Free energy of a spin-1/2 Heisenberg cluster of seven sites

Quantum spins a, b, c, d, e, f, g of size 1/2 have H = ΣJ S·S′ = a·d + a·e + b·c + c·f + c·g + d·g + e·f. With ħ and Boltzmann's constant 1, bound F = −T ln Z at T = 1/2.

Bounds are rounded outwards (lower ones down, upper ones up), and the gaps between them come from the printed numbers.

There are 2⁷ = 128 states. With X = S(S + 1) = 3/4, the means mₙ of Hⁿ over them are m₁ = 0, m₂ = ΣJ²XX′/3 = (7×(3/4)²)/3 = 21/16 and, with no triangles, m₃ = −ΣJ³XX′/6 = −(7×(3/4)²)/6 = −21/32. Exact integer traces give the next ones as 1089/256, −1515/256, 90789/4096, −396291/8192.

Adding angular momenta, d·(a + g) ≥ −1, e·(a + f) ≥ −1 and c·(b + f + g) ≥ −5/4, so H ≥ −13/4. Parallel spins give the ceiling 7/4.

Z/128 is the mean over the spectrum of φ(x) = exp(−2x), whose derivatives alternate in sign. A Gauss, Radau or Lobatto rule replaces the spectrum by a few weighted nodes with the same first K moments. It fixes none, one or both of those two ends as nodes, and the others are the roots of an orthogonal polynomial. By Hermite's remainder it overestimates Z if it has a node at −13/4, and otherwise underestimates it.
K = 2: Radau gives (21/190) φ(−13/4) + (169/190) φ(21/52) ≈ 73.52 + 0.40, so F ≥ −4.578.
   Radau gives (7/10) φ(−3/4) + (3/10) φ(7/4) ≈ 3.137 + 0.009, so F ≤ −2.999.
K = 3: Lobatto gives (63/1180) φ(−13/4) + 0.7234 φ(−3/10) + (183/820) φ(7/4) ≈ 35.51 + 1.32 + 0.01, so F ≥ −4.230.
   Gauss, from the roots of 16x² + 8x − 21, gives 0.3933996 φ((−1 − √22)/4) + 0.6066 φ((−1 + √22)/4) ≈ 6.768 + 0.096, so F ≤ −3.389.
K = 4: Radau, from the roots of 6832x² − 1472x − 6993, gives 0.02822 φ(−13/4) + 0.4923 φ(−0.9097) + 0.4795 φ(1.125) ≈ 18.77 + 3.04 + 0.05, so F ≥ −3.969.
   Radau, from the roots of 336x² + 544x − 159, gives 0.228052 φ(−1.87185) + 0.6172 φ(0.2528) + (141/911) φ(7/4) ≈ 9.636 + 0.372 + 0.005, so F ≤ −3.577.
K = 5: Lobatto, from the roots of 90832x² + 70168x − 66051, gives 0.01820 φ(−13/4) + 0.3353 φ(−1.322) + 0.5239 φ(0.5499) + 0.1226 φ(7/4) ≈ 12.11 + 4.72 + 0.17 + 0.004, so F ≥ −3.843.
   Gauss, from the roots of x³ + 1.330x² − 2.576x − 1.089, gives 0.1238 φ(−2.257) + 0.5141 φ(−0.3714) + 0.3621 φ(1.299) ≈ 11.30 + 1.08 + 0.03, so F ≤ −3.685.
K = 6: Radau, from the roots of x³ + 0.25104x² − 2.3438x + 0.015071, gives 0.01296 φ(−13/4) + 0.2192 φ(−1.665) + 0.4808 φ(0.006435) + 0.2870 φ(1.407) ≈ 8.62 + 6.12 + 0.47 + 0.02, so F ≥ −3.788.
   Radau, from the roots of x³ + 2.5887x² − 0.53788x − 1.6848, gives 0.07115 φ(−2.539) + 0.3978 φ(−0.8397) + 0.4319 φ(0.7902) + 0.09911 φ(7/4) ≈ 11.42 + 2.13 + 0.09 + 0.003, so F ≤ −3.732.

Twenty traces took <0.01 s. Gaps are relative to −T ln 128 − F, which is 1.33 at the last row's midpoint, and K = 11 is skipped.
K | F ≥ | F ≤ | gap
6 | −3.788 | −3.732 | 4.2%
7 | −3.767 | −3.749 | 1.4%
8 | −3.7607 | −3.7560 | 0.35%
9 | −3.7585 | −3.7573 | 0.090%
10 | −3.75805 | −3.75780 | 0.019%
12 | −3.7578764 | −3.7578694 | 0.00053%
13 | −3.75787111 | −3.75787035 | 5.7×10⁻⁵%
For the lower bound at K = 6, the bond-by-bond floor −21/4 gives −4.034, and the floor −3.05 from a certified diagonalization gives −3.774.

The susceptibility has χT = tr M²e^(−H/T)/Z, with M = ΣSᶻ. The same rules bound that trace, on the spectrum weighted by M², and it is divided by the opposite bound on Z. The mean of M² over all states is ΣX/3 = 7/4, that of M²H is (2/9)ΣJXX′ = 7/8, and higher powers of H give 151/64, 29/16, 6239/1024, 6477/2048. With K = 12:
T | F ≥ | F ≤ | χT ≥ | χT ≤
2 | −10.054 | −10.053 | 1.331 | 1.332
1 | −5.564 | −5.563 | 0.986 | 0.987
1/2 | −3.758 | −3.757 | 0.576 | 0.577
1/4 | −3.250 | −3.247 | 0.310 | 0.317
1/8 | −3.16 | −3.13 | 0.19 | 0.39